Two-sided bounds for a Dirac particle in the Yukawa potential

In the continuum in three dimensions (ħ = c = 1, unit mass), the radial Dirac equations are G′ + κG/r = (1 + E − V)F and F′ − κF/r = (1 − E + V)G, with V = −0.3e^(−0.02r)/r. The less singular solution is taken at r = 0. Bound the lowest level above −1 for κ = −1 (1s1/2), κ = −2 (2p3/2) and κ = 1 (2p1/2). Errors are relative to the binding energy 1 − E.

Bounds are rounded outwards (lower ones down, upper ones up). Errors come from the printed numbers.

Eliminating F shows that Q = ∫[(G′ + κG/r)²/(1 + E − V) + (1 − E + V)G²] dr vanishes on an eigenfunction. Its denominator is positive for E > −1, as V ≤ 0. Completing the square with any guess y(r) for −F/G gives Q ≥ ∫(1 + y²)(L − E)G² dr, where L = V + (1 − y² + y′ − 2κy/r)/(1 + y²). So E ≥ inf L. Since Q falls as E rises, any G with Q < 0 at a trial energy under 1 puts a level below it (Talman's minimax). Averages are taken in G². From a simple start, and with coefficients from convex optimization, each step adds the term that does best and can be rounded and proved in interval arithmetic, with near ties going to the shorter formula. A few of the others, picked by rank, are compared with it, using unrounded and uncertified optima. The tables give L at a few radii, the lower bound's error, and the time to round and prove it. Errors are measured from the middle of a validated node count's interval.

Take κ = −1 (1s1/2). As V ≥ −0.3/r, E ≥ √(1 − 0.3²) ≥ 0.9539 (14%).
1. With y = 0.154, L = V + (0.976284 + 0.308/r)/1.023716 ≥ 0.9536, tightest at r = ∞.
2. Adding r/(20 + r) removes 95% of the error. That gain would be 99% as large with e^(−0.05r) and 24% with r/√(0.25 + r²). With y = 0.155 − 0.011r/(20 + r), y′ + 2y/r = 0.31/r − 0.022(30 + r)/(20 + r)² and L ≥ 0.95935, tightest at r ≈ 3.3 and ∞.
3. Adding r e^(−0.05r) removes 99% of the error. That gain would be 99.8% as large with e^(−0.1r) and 27% with e^(−0.05r). With y = 0.153556 − 0.0101r/(20 + r) + 0.0003901r e^(−0.05r), y′ + 2y/r = 0.307112/r − 0.0202(30 + r)/(20 + r)² + 0.000019505(60 − r)e^(−0.05r) and L ≥ 0.9596567, tightest at r ≈ 1.8 and 6.9.
A node count gives 0.959660016 < E < 0.959660018.
step | L(0.7) | L(2.1) | L(4.3) | L(7.7) | L(10) | error | time
1 | 0.9609 | 0.9600 | 0.9596 | 0.9593 | 0.9592 | 15% | 20 ms
2 | 0.96166 | 0.95950 | 0.95940 | 0.95976 | 0.96001 | 0.77% | 0.1 s
3 | 0.9596718 | 0.9596570 | 0.9596585 | 0.9596572 | 0.9596638 | 0.0082% | 0.2 s
G = r e^(−0.31r) has ⟨V⟩ = −89373/1024000 ≈ −0.08727832 and ⟨0.31²/(1.959741 − V)⟩ ≈ 0.04701903, whose sum is below −0.040259, so E ≤ 0.959741 (0.20%). G = r^0.95 e^(−0.298r) has ⟨V⟩ ≈ −0.0883849771 and ⟨(0.05/r + 0.298)²/(1.9596605 − V)⟩ ≈ 0.0480453777, whose sum is below −0.0403395, so E ≤ 0.9596605 (0.0012%). The Schrödinger equation gives about 0.96071, rest mass included, which these bounds exclude even without the node count.

Take κ = −2 (2p3/2). As V ≥ −0.3/r, E ≥ √(1 − (0.3/2)²) ≥ 0.98868 (82%).
1. With y = 0.076, L = V + (0.994224 + 0.304/r)/1.005776 ≥ 0.98851, tightest at r = ∞.
2. Adding 1/(50 + r) removes 98% of the error. That gain would be 99% as large with e^(−0.02r). With y = 0.0562 + 1.1/(50 + r), y′ + 4y/r = 0.2248/r + 1.1(200 + 3r)/(r(50 + r)²) and L ≥ 0.99367, tightest at r ≈ 14.
3. Adding e^(−0.05r) removes 99% of the error. That gain would be 99% as large with r e^(−0.02r). With y = 0.05525 + 1.371/(50 + r) − 0.007228e^(−0.05r), y′ + 4y/r = 0.221/r + 1.371(200 + 3r)/(r(50 + r)²) + 0.0003614(r − 80)e^(−0.05r)/r and L ≥ 0.9937944, tightest at r ≈ 5.0 and 17.
A node count gives 0.993795958 < E < 0.993795959.
step | L(4) | L(9.5) | L(16) | L(25) | L(40) | error | time
1 | 0.99484 | 0.99422 | 0.99379 | 0.99333 | 0.99270 | 85% | 20 ms
2 | 0.99486 | 0.99375 | 0.99369 | 0.99382 | 0.99399 | 2.0% | 80 ms
3 | 0.9937947 | 0.9937950 | 0.9937945 | 0.9937966 | 0.9938119 | 0.025% | 0.2 s
G = r² e^(−0.15r) has ⟨V⟩ = −18225/1048576 ≈ −0.01738071 and ⟨0.15²/(1.993808 − V)⟩ ≈ 0.01118785, whose sum is below −0.006192, so E ≤ 0.993808 (0.19%). G = r^1.93 e^(−0.141r) has ⟨V⟩ ≈ −0.0168235567 and ⟨(0.07/r + 0.141)²/(1.99379687 − V)⟩ ≈ 0.0106204169, whose sum is below −0.00620313, so E ≤ 0.99379687 (0.015%).

Take κ = 1 (2p1/2).
1. With y = −2.6 + 2.663r/(0.5 + r), y′ − 2y/r = 5.2/r − 5.326(1 + 4r)/(1 + 2r)² and L ≥ 0.99203, tightest at r ≈ 9.1 and ∞.
2. Adding r/(50 + r) removes 91% of the error. That gain would be 99% as large with e^(−0.02r). With y = −3.1 + 3.187r/(0.5 + r) − 0.0335r/(50 + r), y′ − 2y/r = 6.2/r − 6.374(1 + 4r)/(1 + 2r)² + 0.067(25 + r)/(50 + r)² and L ≥ 0.99342, tightest at r ≈ 5.4 and 19.
3. Adding r/(4 + r²) removes 75% of the error. That gain would be 91% as large with r/√(0.25 + r²). With y = −3.58 + 3.6648r/(0.5 + r) − 0.0282r/(50 + r) + 0.2385r/(4 + r²), y′ − 2y/r = 7.16/r − 7.3296(1 + 4r)/(1 + 2r)² + 0.0564(25 + r)/(50 + r)² − 0.2385(4 + 3r²)/(4 + r²)² and L ≥ 0.99352, tightest at r ≈ 7.2 and 19.
A node count gives 0.99355317 < E < 0.99355318.
step | L(4) | L(9) | L(16) | L(25) | L(40) | error | time
1 | 1.00070 | 0.99203 | 0.99286 | 0.99367 | 0.99412 | 24% | 0.2 s
2 | 0.99374 | 0.99351 | 0.99344 | 0.99345 | 0.99361 | 2.1% | 0.3 s
3 | 0.993947 | 0.993531 | 0.993524 | 0.993534 | 0.993606 | 0.51% | 0.5 s
G = r² e^(−0.15r) has ⟨V⟩ = −18225/1048576 ≈ −0.01738071 and ⟨(3/r − 0.15)²/(1.993575 − V)⟩ ≈ 0.01095517, whose sum is below −0.006425, so E ≤ 0.993575 (0.34%). G = r^1.85 e^(−0.14r) has ⟨V⟩ ≈ −0.017587886 and ⟨(2.85/r − 0.14)²/(1.9935544 − V)⟩ ≈ 0.011142212, whose sum is below −0.0064456, so E ≤ 0.9935544 (0.019%).

Without the node counts, the best bounds above put E(−2) − E(−1) between 0.0341339 and 0.0341402, and E(1) − E(−2) between −0.000277 and −0.000240, which fixes the sign of this spin–orbit splitting.